Temple's inequality for hard-core bosons on a graph of six sites and seven bonds

The bonds ⟨ij⟩ are 1–2, 1–3, 1–4, 2–5, 3–5, 4–5, 5–6. N bosons, at most one to a site, have H = Σ [V nᵢnⱼ − t(bᵢ†bⱼ + bⱼ†bᵢ)]. Enclose the lowest eigenvalue E₀ for
  (a) N = 4; t = 2 on 5–6 and 1 elsewhere; V = 1 on 1–2, 1–3, 1–4 and 4 elsewhere
  (b) N = 4; t = 2 on 5–6 and 1 elsewhere; V = −1 on 5–6, 2 on 1–2, 1–3, 1–4 and 4 elsewhere
  (c) N = 4; t = 3; V = −2

Bounds on energies and overlaps are rounded outwards (lower ones down, upper ones up). Percentages come from the rounded numbers as printed.

(a) No off-diagonal element is positive, so by Perron–Frobenius some ground state is nonnegative and has every symmetry. Up to the site permutations (2 3 4) and (2 3), the amplitudes (with their weights) are ψ₁ on 111100 (1), ψ₂ on 111010 (3), ψ₃ on 111001 (3), ψ₄ on 110011 (3), ψ₅ on 011110 (1), ψ₆ on 011101 (1), ψ₇ on 011011 (3). The weight w counts the configurations that share an amplitude. H is symmetric for the squared norm Σ wψ², and ⟨H⟩ = Σ wψ(Hψ)/Σ wψ². On the amplitudes, H acts as
  (Hψ)₁ = 3ψ₁ − 3ψ₂
  (Hψ)₂ = −ψ₁ + 10ψ₂ − 2ψ₃ − ψ₅
  (Hψ)₃ = −2ψ₂ + 2ψ₃ − 2ψ₄ − ψ₆
  (Hψ)₄ = −2ψ₃ + 9ψ₄ − 2ψ₇
  (Hψ)₅ = −3ψ₂ + 12ψ₅ − 2ψ₆
  (Hψ)₆ = −3ψ₃ − 2ψ₅ − 3ψ₇
  (Hψ)₇ = −2ψ₄ − ψ₆ + 12ψ₇

Delete row and column 6. What is left maps (2, 1, 3, 1, 1, 1) to (3, 1, 2, 1, 9, 10), so none of its levels is below the smallest entry-by-entry ratio of the second vector to the first (Barta). By interlacing, the second level of these equations is at least β = 2/3. Then ⟨(H − E₀)(H − β)⟩ ≥ 0 gives E₀ ≥ ⟨H⟩ − σ²/(β − ⟨H⟩), for a state of variance σ² with ⟨H⟩ < β (Temple), while E₀ ≤ ⟨H⟩.

ψ = (0, 0, 1, 0, 1, 4, 0) has Hψ = (0, −3, −2, −2, 4, −5, −4), and
  ⟨ψ|ψ⟩ = 3 + 1 + 16 = 20
  ⟨ψ|Hψ⟩ = −6 + 4 − 20 = −22
  ⟨Hψ|Hψ⟩ = 27 + 12 + 12 + 16 + 25 + 48 = 140
So ⟨H⟩ = −22/20 = −11/10 = −1.1 and σ² = 140/20 − (22/20)² = 5.79. In terms of the three sums, Temple's bound is (β⟨ψ|Hψ⟩ − ⟨Hψ|Hψ⟩)/(β⟨ψ|ψ⟩ − ⟨ψ|Hψ⟩), so E₀ ≥ [(2/3)·(−22) − 140]/[(2/3)·20 + 22] = −232/53 ≥ −4.3774.

ψ = (1, 1, 4, 1, 2, 11, 1) has Hψ = (0, −1, −7, −1, −1, −19, −1), and
  ⟨ψ|ψ⟩ = 1 + 3 + 48 + 3 + 4 + 121 + 3 = 183
  ⟨ψ|Hψ⟩ = −3 − 84 − 3 − 2 − 209 − 3 = −304
  ⟨Hψ|Hψ⟩ = 3 + 147 + 3 + 1 + 361 + 3 = 518
So ⟨H⟩ = −304/183 ≤ −1.6612 and σ² = 518/183 − (304/183)² ≈ 0.0710. Then E₀ ≥ [(2/3)·(−304) − 518]/[(2/3)·183 + 304] = −1081/639 ≥ −1.6918. This state's squared overlap with the ground state is at least (β − ⟨H⟩)/(β − E₀) (Eckart), and so by the lower bound at least 0.987.

Hence −1.6918 ≤ E₀ ≤ −1.6612, a gap of 1.8% of the trial energy's depth below the best unsymmetrized configuration (at 0). Numerically (uncertified) E₀ ≈ −1.6703, so the lower bound has 70% of the slack.

(b) Now
  (Hψ)₁ = 6ψ₁ − 3ψ₂
  (Hψ)₂ = −ψ₁ + 12ψ₂ − 2ψ₃ − ψ₅
  (Hψ)₃ = −2ψ₂ + 4ψ₃ − 2ψ₄ − ψ₆
  (Hψ)₄ = −2ψ₃ + 5ψ₄ − 2ψ₇
  (Hψ)₅ = −3ψ₂ + 12ψ₅ − 2ψ₆
  (Hψ)₆ = −3ψ₃ − 2ψ₅ − 3ψ₇
  (Hψ)₇ = −2ψ₄ − ψ₆ + 7ψ₇

Delete row and column 6. What is left maps (1, 1, 4, 4, 1, 2) to (3, 2, 6, 8, 9, 6), so β = 3/2.

ψ = (0, 0, 1, 0, 1, 4, 1) has Hψ = (0, −3, 0, −4, 4, −8, 3), and
  ⟨ψ|ψ⟩ = 3 + 1 + 16 + 3 = 23
  ⟨ψ|Hψ⟩ = 4 − 32 + 9 = −19
  ⟨Hψ|Hψ⟩ = 27 + 48 + 16 + 64 + 27 = 182
So ⟨H⟩ = −19/23 ≤ −0.8260 and σ² = 182/23 − (19/23)² ≈ 7.2306. Then E₀ ≥ [(3/2)·(−19) − 182]/[(3/2)·23 + 19] = −421/107 ≥ −3.9346.

ψ = (0, 1, 4, 2, 3, 16, 2) has Hψ = (−3, 1, −6, −2, 1, −24, −6), and
  ⟨ψ|ψ⟩ = 3 + 48 + 12 + 9 + 256 + 12 = 340
  ⟨ψ|Hψ⟩ = 3 − 72 − 12 + 3 − 384 − 36 = −498
  ⟨Hψ|Hψ⟩ = 9 + 3 + 108 + 12 + 1 + 576 + 108 = 817
So ⟨H⟩ = −498/340 = −249/170 ≤ −1.4647 and σ² = 817/340 − (498/340)² ≈ 0.2576. Then E₀ ≥ [(3/2)·(−498) − 817]/[(3/2)·340 + 498] = −391/252 ≥ −1.5516. This state's squared overlap with the ground state is at least 0.971.

Hence −1.5516 ≤ E₀ ≤ −1.4647, a gap of 5.9% of the trial energy's depth below the best unsymmetrized configuration (at 0). Numerically E₀ ≈ −1.4890, so the lower bound has 72% of the slack.

(c) Now
  (Hψ)₁ = −6ψ₁ − 9ψ₂
  (Hψ)₂ = −3ψ₁ − 8ψ₂ − 3ψ₃ − 3ψ₅
  (Hψ)₃ = −3ψ₂ − 4ψ₃ − 6ψ₄ − 3ψ₆
  (Hψ)₄ = −6ψ₃ − 6ψ₄ − 6ψ₇
  (Hψ)₅ = −9ψ₂ − 6ψ₅ − 3ψ₆
  (Hψ)₆ = −9ψ₃ − 3ψ₅ − 9ψ₇
  (Hψ)₇ = −6ψ₄ − 3ψ₆ − 6ψ₇

Delete row and column 3. What is left maps (3, 3, 2, 4, 2, 2) to (−45, −45, −24, −57, −30, −30), so β = −15.

ψ = (3, 3, 3, 3, 4, 4, 3) has Hψ = (−45, −54, −51, −54, −63, −66, −48), and
  ⟨ψ|ψ⟩ = 9 + 27 + 27 + 27 + 16 + 16 + 27 = 149
  ⟨ψ|Hψ⟩ = −135 − 486 − 459 − 486 − 252 − 264 − 432 = −2514
  ⟨Hψ|Hψ⟩ = 2025 + 8748 + 7803 + 8748 + 3969 + 4356 + 6912 = 42561
So ⟨H⟩ = −2514/149 ≤ −16.8724 and σ² = 42561/149 − (2514/149)² ≈ 0.9636. Then E₀ ≥ [−15·(−2514) − 42561]/[−15·149 + 2514] = −539/31 ≥ −17.3871.

ψ = (11, 13, 13, 14, 15, 16, 12) has Hψ = (−183, −221, −223, −234, −255, −270, −204), and
  ⟨ψ|ψ⟩ = 121 + 507 + 507 + 588 + 225 + 256 + 432 = 2636
  ⟨ψ|Hψ⟩ = −2013 − 8619 − 8697 − 9828 − 3825 − 4320 − 7344 = −44646
  ⟨Hψ|Hψ⟩ = 33489 + 146523 + 149187 + 164268 + 65025 + 72900 + 124848 = 756240
So ⟨H⟩ = −44646/2636 ≤ −16.9370 and σ² = 756240/2636 − (44646/2636)² ≈ 0.0264. Then E₀ ≥ [−15·(−44646) − 756240]/[−15·2636 + 44646] ≥ −16.9507. This state's squared overlap with the ground state is at least 0.992.

Hence −16.9507 ≤ E₀ ≤ −16.9370, a gap of 0.15% of the trial energy's depth below the best unsymmetrized configuration (at −8). Numerically E₀ ≈ −16.9387, so the lower bound has 88% of the slack.